The form factor and kinetic energy of a valence electron in Hellmann's pseudopotential, for l = 0

One particle moves in the 3D continuum with H = −½∇² + V, where V = −1/r + exp(−2r)/(2r). Its lowest state with angular momentum l = 0 is ψ, with energy E₀. Enclose the form factor F = ⟨sin(qr)/(qr)⟩ at q = 1 and the kinetic energy ⟨T⟩, using trial functions that are exp(−κr) times a polynomial of n terms. Bounds are rounded outwards. Widths are taken from the printed bounds; other table entries, intermediate steps and diagnostics use unrounded values.

The bound τ is rounded up, except where it multiplies another number. The table's energies E and the margin after “within” are rounded up too.

The core term is positive, so V ≥ −1/r, and the second l = 0 level is at least that Coulomb problem's, β = −1/8.

Take the radial trial function φ = g = exp(−2r/3). Averages over the density g²r² are [rᵏ exp(−μr)] = (32/27)(k + 2)!/(4/3 + μ)^(k + 3). Hφ = hg, with h = −1/(3r) − 2/9 + exp(−2r)/(2r). So E = [h] = −2/9 − 2/9 + 4/75 = −88/225 ≈ −0.39111, and [h²] = 8/81 + 8/81 + 4/81 − 16/135 − 16/675 + 1/18 = 649/4050 ≈ 0.160247, which before rounding leaves the variance σ² ≈ 0.0072790. By Temple and Eckart, φ's angle to ψ has tan θ ≤ τ = σ/(β − E) = 0.085317/0.26611 ≈ 0.32061.

Expanding ⟨ψ|A|φ⟩ about either state shows that their means differ by at most τ(Δ + Δ_ψ), where Δ and Δ_ψ are the standard deviations of A in φ and ψ. For A = sin(r)/(r), φ has ⟨A⟩ = 256/625 = 0.4096 and ⟨A²⟩ = 4/13, so Δ = 0.3741. The gap limits ψ's spread: Aψ's excited part has the energy ½⟨A′²⟩, so Δ_ψ² ≤ ⟨A′²⟩/(2(β − E)) ≤ 0.6854², as |A′| ≤ 1/2. So ⟨A⟩ ≤ 0.4096 + 0.3206×(0.3741 + 0.6854) ≈ 0.7493, and likewise ⟨A⟩ ≥ 0.0699.

Take A = T. For l = 0, the kinetic energy T obeys T/2 − 1/r ≥ −1, so T ≤ 2(H + 1). The error δ = φ − ψ cos θ has ‖δ‖² ≤ τ²/(1 + τ²) = 0.09321 and, by Temple, ⟨δ|H − E₀|δ⟩ = E − E₀ ≤ σ²/(β − E) = 0.0274. So ⟨δ|T|δ⟩ ≤ 2(0.0274 + 0.0932×0.6089) ≈ 0.169. In φ, ⟨A⟩ = 2/9 ≈ 0.2222, and since √⟨A⟩ is a norm, cos θ √⟨A⟩ in ψ is within 0.411 of 0.4714. That gives [0.003, 0.857].

Each row takes the round κ with the least τ, in a range set by a numerical estimate of ⟨r⟩, with round coefficients up to n = 2 and Ritz vectors beyond, all evaluated in exact rationals. The times leave out the search:
n | κ | ms | E | σ | τ | F in φ | in ψ | ⟨T⟩ in φ | in ψ
1 | 2/3 | 0.4 | −0.391111 | 0.0853 | 0.321 | 0.4096 | [0.069, 0.750] | 0.2222 | [0.003, 0.857]
2 | 1 | 0.9 | −0.400240 | 0.0501 | 0.183 | 0.4844 | [0.298, 0.671] | 0.2692 | [0.078, 0.593]
3 | 1 | 2 | −0.402705 | 0.0454 | 0.164 | 0.5296 | [0.364, 0.695] | 0.3161 | [0.120, 0.620]
4 | 6/5 | 3 | −0.402828 | 0.00105 | 0.00379 | 0.5298 | [0.5259, 0.5336] | 0.3165 | [0.310, 0.323]
6 | 6/5 | 5 | −0.402830 | 0.000452 | 0.00163 | 0.5298 | [0.5281, 0.5315] | 0.3164 | [0.3140, 0.3189]
8 | 1 | 7 | −0.402830 | 0.000273 | 0.000983 | 0.5298 | [0.5287, 0.5308] | 0.3164 | [0.3149, 0.3179]
12 | 3/2 | 17 | −0.402830 | 1.31×10⁻⁵ | 4.73×10⁻⁵ | 0.529785 | [0.529737, 0.529834] | 0.31642 | [0.31634, 0.31649]

The last intervals are 0.018% and 0.047% of their middles wide. Finite differences (uncertified) give F = 0.5298 and ⟨T⟩ = 0.3164, and the rest of the spectrum from −0.113, so β keeps 96% of the gap. The worked φ's true tan θ is 0.19, against 0.33. For F, the true Δ_ψ is 0.338, against the last row's bound of 0.671.